Can H₅⁴⁺ as a piece of the body-centred cubic lattice hold together at any size?

Nuclei 1–5, each of charge 1, are fixed at (0,2,0), (1,1,1), (2,0,0), (2,2,2) and (3,3,3), in units of a/√3. An electron in ℝ³, at distances r₁, …, r₅ from them, has H = −½Δ − 1/r₁ − … − 1/r₅ in atomic units. Does its ground energy E(a), plus the nuclear repulsion, ever fall below hydrogen's −0.5? If the charges are multiplied by t, below which t* does some size fall under the scaled atom's −0.5t²?

Bounds are rounded outwards (lower ones down, upper ones up), with coefficients of −1/a² rounded up and sizes after "up to" rounded down. The gap comes from the printed bounds.

The point group Cs makes the sites within {1,3} equivalent. The repulsion is u/a with u = 4/1 + 3/1.63 + 1/2 + 2/2.52, which with exact distances is between 7.13 and 7.14. So H₅⁴⁺ can be bound only where B = a(−0.5 − E) exceeds u.

Large a. For any vector field F, ‖∇ψ + Fψ‖² ≥ 0 shows that E is above the least value of W = potential + ½div F − ½F². Take F radial, of size Z(1 − r²/(0.5a)²), within 0.5a of each nucleus Z, and zero elsewhere. There the other charges Z′, at distances xa, attract by at most Φ/a + Gr/a², with Φ = Σ Z′/x and G = Σ Z′/(x(x − 0.5)). So W ≥ −Z²/2 − Φ/a − Gr/a² + (Z²r²/2 − 2Zr)/(0.5a)². Minimizing over r leaves −Z²/2 − Φ/a − (2 + 0.25G/Z)²/(0.5a²). Outside, W is harmonic, and it jumps up on leaving a sphere, so it is no lower. With exact distances and Φ and G rounded up, E is above the least of these:
site 1: Φ = 1/1 + 2/1.63 + 1/2.52 ≈ 2.63 and G = 1/(1×0.5) + 2/(1.63×1.13) + 1/(2.52×2.02) ≈ 3.28, giving −0.5 − 2.63/a − 16/a²;
site 2: Φ = 3/1 + 1/2 ≈ 3.5 and G = 3/(1×0.5) + 1/(2×1.5) ≈ 6.34, giving −0.5 − 3.5/a − 25.8/a²;
site 4: Φ = 2/1 + 2/1.63 ≈ 3.23 and G = 2/(1×0.5) + 2/(1.63×1.13) ≈ 5.09, giving −0.5 − 3.23/a − 21.5/a²;
site 5: Φ = 1/1 + 1/2 + 2/2.52 ≈ 2.3 and G = 1/(1×0.5) + 1/(2×1.5) + 2/(2.52×2.02) ≈ 2.73, giving −0.5 − 2.3/a − 14.4/a².

Small a. E rises with a (Lieb–Simon) from the united atom's −12.5, so B ≤ u up to a = 7.13/12 ≥ 0.59. Birman–Schwinger floors carry that on. They keep 6 shells of Sturmians a site, and overstate the attraction by giving all later shells the next one's strength, 1/7:
E(0.59) ≥ −5.24 covers a ≤ 7.13/4.74, so up to 1.5.
E(1.5) ≥ −2.85 covers a ≤ 7.13/2.35, so up to 3.
E(3) ≥ −1.76 covers a ≤ 7.13/1.26, so up to 5.6.
E(5.6) ≥ −1.3 covers a ≤ 7.13/0.8, so up to 8.9.
From 8.9 on, the large-a formula gives B ≤ 6.4 ≤ 7.13. So no size of this H₅⁴⁺ is bound. With 1, 2, 3 and 4 shells the steps only get to 1.7, 3.1, 4.7 and 6.3. It takes 4 steps with 6 shells (0.3 s) and 4 steps with 8 shells (1.3 s).

Charges times t, at size a/t, have t² times the energy and t³ times the repulsion, so t* = sup B/u. (Below it the cluster beats one atom and bare nuclei, though it may still break up in other ways.) The floors below use 10 shells, or where starred Neumann bracketing with a sphere around each nucleus. Between rows E rises, and a²E lies above its chord, being a minimum of functions linear in a. That gives a ceiling on B throughout the stretch from the row before. The last column, from Gaussians, is uncertified.
a | E ≥ | B ≤ | B ≤, throughout | B ≈
0.5 | −5.747 | 2.63 | 2.88 | 2.62
1 | −3.750 | 3.25 | 3.25 | 3.25
1.5 | −2.836 | 3.51 | 3.51 | 3.50
2 | −2.308 | 3.62 | 3.62 | 3.61
2.5 | −1.963 | 3.66 | 3.66 | 3.64
3 | −1.723 | 3.67 | 3.68 | 3.64
4 | −1.415 | 3.66 | 3.71 | 3.60
5 | −1.237 | 3.69 | 3.71 | 3.55
6 | −1.129 | 3.78 | 3.78 | 3.52
8 | −1.017 | 4.14 | 4.14 | 3.51
10 | −0.9648 | 4.65 | 4.65 | 3.50
12 | −0.9409 | 5.30 | 5.30 | 3.50
15 | −0.8412* | 5.12 | 5.31 | 3.50
Beyond 15, the large-a formula gives B ≤ 5.22. At a = 2.5 a Sturmian trial function has E ≤ −1.948, so B reaches 3.62. The ceiling 5.31 comes from 12 ≤ a ≤ 15, where B is really about 3.50, so most of the slack there is in the floors. So 3.62/7.14 ≤ t* ≤ 5.31/7.13, or t* is in [0.507, 0.745], a gap of 47% of the lower end.